A sum of squares for the Ising model in a tilted field on a square

Each site has a spin ½ with Pauli matrices X, Y, Z, and a string is a product of these. Enclose the lowest eigenvalue E₀ of
  (a) H = 4Z₁Z₂ + 4Z₁Z₄ + 4Z₂Z₃ + 4Z₃Z₄ − X₁ − X₂ − X₃ − X₄ − Z₁ − Z₂ − Z₃ − Z₄
  (b) H = Z₁Z₂ + Z₁Z₄ + Z₂Z₃ + Z₃Z₄ − X₁ − X₂ − X₃ − X₄ − Z₁ − Z₂ − Z₃ − Z₄
  (c) H = −Z₁Z₂ − Z₁Z₄ − Z₂Z₃ − Z₃Z₄ − X₁ − X₂ − X₃ − X₄ − Z₁ − Z₂ − Z₃ − Z₄

Bounds are rounded outwards (lower ones down, upper ones up). Percentages come from the rounded numbers as printed.

(a) Giving each term its own lowest eigenvalue, E₀ ≥ −24. The aim is to write the energy as a constant plus squares A†A, whose means cannot be negative. H is unchanged by the site permutations (1 2 3 4) and (1 3). Average the ground state over the group that these generate, and write ≃ between operators that then have equal means. Then H ≃ 16Z₁Z₂ − 4X₁ − 4Z₁. In A†A, two strings with real coefficients leave a cross term only if they commute, and a relative factor i reverses that. Take
  A₁ = 8 + 8Z₁Z₄ − 2X₄ − Z₄
    A₁² = 133 + 128Z₁Z₄ − 32X₄ − 16Z₄ − 16Z₁ ≃ 133 + 128Z₁Z₂ − 32X₁ − 32Z₁
Let W = A₁², and compare it with the energy term by term:
operator | coefficient in W | in 8H
Z₁Z₂ | 128 | 128
X₁ | −32 | −32
Z₁ | −32 | −32
1 | 133 | 0
So 8H ≃ W − 133. As ⟨W⟩ ≥ 0, E₀ ≥ −133/8 = −16.625.

For an upper bound, take the state with Z₁ = Z₃ = −1, Z₂ = Z₄ = 1. Only products of the fixed strings have nonzero means, so ⟨Z₁Z₂⟩ = ⟨Z₁Z₄⟩ = ⟨Z₂Z₃⟩ = ⟨Z₃Z₄⟩ = −1, ⟨X₁⟩ = ⟨X₂⟩ = ⟨X₃⟩ = ⟨X₄⟩ = 0. This gives ⟨H⟩ = 4·(−1) + 4·(−1) + 4·(−1) + 4·(−1) + 1 − 1 + 1 − 1 = −16.

Hence −16.625 ≤ E₀ ≤ −16, a gap of 3.9% of the trial energy's depth below the spectrum's mean (at 0). Numerically (uncertified) E₀ ≈ −16.2599, so the lower bound has 58% of the slack.

(b) Term by term, E₀ ≥ −12. Average as before. Then H ≃ 4Z₁Z₂ − 4X₁ − 4Z₁. Take
  A₁ = 10 + 6Z₂Z₃ − 7X₂ − 3Z₂ − Z₃ − iY₂ + iY₁Z₂ + iZ₁Y₂ − iZ₂Y₃ − iY₁Z₄ − iY₃Z₄
    A₁†A₁ = 201 + 126Z₂Z₃ − 134X₂ − 86Z₂ − 56Z₃ + 2X₂Z₃ + 12Z₁X₂Z₃ − 12X₃ − 12Z₂X₃Z₄ − 14Y₁Y₂ + 14Z₁Z₂ + 14Y₂Y₃ − 6Z₁X₂ + 2Z₂X₃ + 2X₃Z₄ − 2Z₁ + 2Y₁Y₂Z₄ + 2Y₂Y₃Z₄ + 2X₁X₂ − 2Z₁Y₂Y₃Z₄ ≃ 201 + 140Z₁Z₂ − 146X₁ − 144Z₁ + 4Y₁Y₂Z₃ + 2X₁X₂ − 2Y₁Y₂Z₃Z₄
Let W = A₁†A₁:
operator | in W | in 36H
Z₁Z₂ | 140 | 144
X₁ | −146 | −144
Z₁ | −144 | −144
Y₁Y₂Z₃ | 4 | 0
X₁X₂ | 2 | 0
Y₁Y₂Z₃Z₄ | −2 | 0
1 | 201 | 0
So 36H ≃ W − 201 + 4Z₁Z₂ + 2X₁ − 4Y₁Y₂Z₃ − 2X₁X₂ + 2Y₁Y₂Z₃Z₄. As ⟨W⟩ ≥ 0 and no string's mean exceeds 1 in size, E₀ ≥ (−201 − 4 − 2 − 4 − 2 − 2)/36 = −215/36 ≥ −5.9723.

For an upper bound, take these blocks side by side (unnormalized, with Z = 1 on ↑):
  2|↑↑⟩ + |↑↓⟩ + 4|↓↑⟩ + |↓↓⟩ on sites 1 and 2, with ⟨X₁⟩ = ⟨Z₂⟩ = 9/11, ⟨Z₁⟩ = ⟨Z₁Z₂⟩ = −6/11, ⟨X₂⟩ = 6/11
  2|↑↑⟩ + |↑↓⟩ + 4|↓↑⟩ + |↓↓⟩ on sites 3 and 4, with ⟨X₃⟩ = ⟨Z₄⟩ = 9/11, ⟨Z₃⟩ = ⟨Z₃Z₄⟩ = −6/11, ⟨X₄⟩ = 6/11
A term's mean is the product of its parts' means in the blocks. This gives ⟨H⟩ = −6/11 + (−6/11)·(9/11) + (9/11)·(−6/11) − 6/11 − 9/11 − 6/11 − 9/11 − 6/11 + 6/11 − 9/11 + 6/11 − 9/11 = −636/121 ≤ −5.2561.

Hence −5.9723 ≤ E₀ ≤ −5.2561, a gap of 14% of the trial energy's depth below the spectrum's mean (at 0). Numerically E₀ ≈ −5.5351, so the lower bound has 61% of the slack.

(c) Term by term, E₀ ≥ −12. Average as before. Then H ≃ −4Z₁Z₂ − 4X₁ − 4Z₁. Take
  A₁ = 2 − 5Z₁Z₂ + 3Z₁ + 2iZ₁Y₂
    A₁†A₁ = 42 − 20Z₁Z₂ + 12Z₁ − 30Z₂ − 20X₂ ≃ 42 − 20Z₁Z₂ − 18Z₁ − 20X₁
Let W = A₁†A₁:
operator | in W | in 5H
Z₁Z₂ | −20 | −20
X₁ | −20 | −20
Z₁ | −18 | −20
1 | 42 | 0
So 5H ≃ W − 42 − 2Z₁. Thus E₀ ≥ (−42 − 2)/5 = −44/5 = −8.8.

For an upper bound, take these blocks side by side:
  6|↑⟩ + |↓⟩ on site 1, with ⟨X₁⟩ = 12/37, ⟨Z₁⟩ = 35/37
  6|↑⟩ + |↓⟩ on site 2, with ⟨X₂⟩ = 12/37, ⟨Z₂⟩ = 35/37
  6|↑⟩ + |↓⟩ on site 3, with ⟨X₃⟩ = 12/37, ⟨Z₃⟩ = 35/37
  6|↑⟩ + |↓⟩ on site 4, with ⟨X₄⟩ = 12/37, ⟨Z₄⟩ = 35/37
This gives ⟨H⟩ = −(35/37)·(35/37) − (35/37)·(35/37) − (35/37)·(35/37) − (35/37)·(35/37) − 12/37 − 12/37 − 12/37 − 12/37 − 35/37 − 35/37 − 35/37 − 35/37 ≤ −8.6603.

Hence −8.8 ≤ E₀ ≤ −8.6603, a gap of 1.6% of the trial energy's depth below the spectrum's mean (at 0). Numerically E₀ ≈ −8.6660, so the lower bound has 96% of the slack.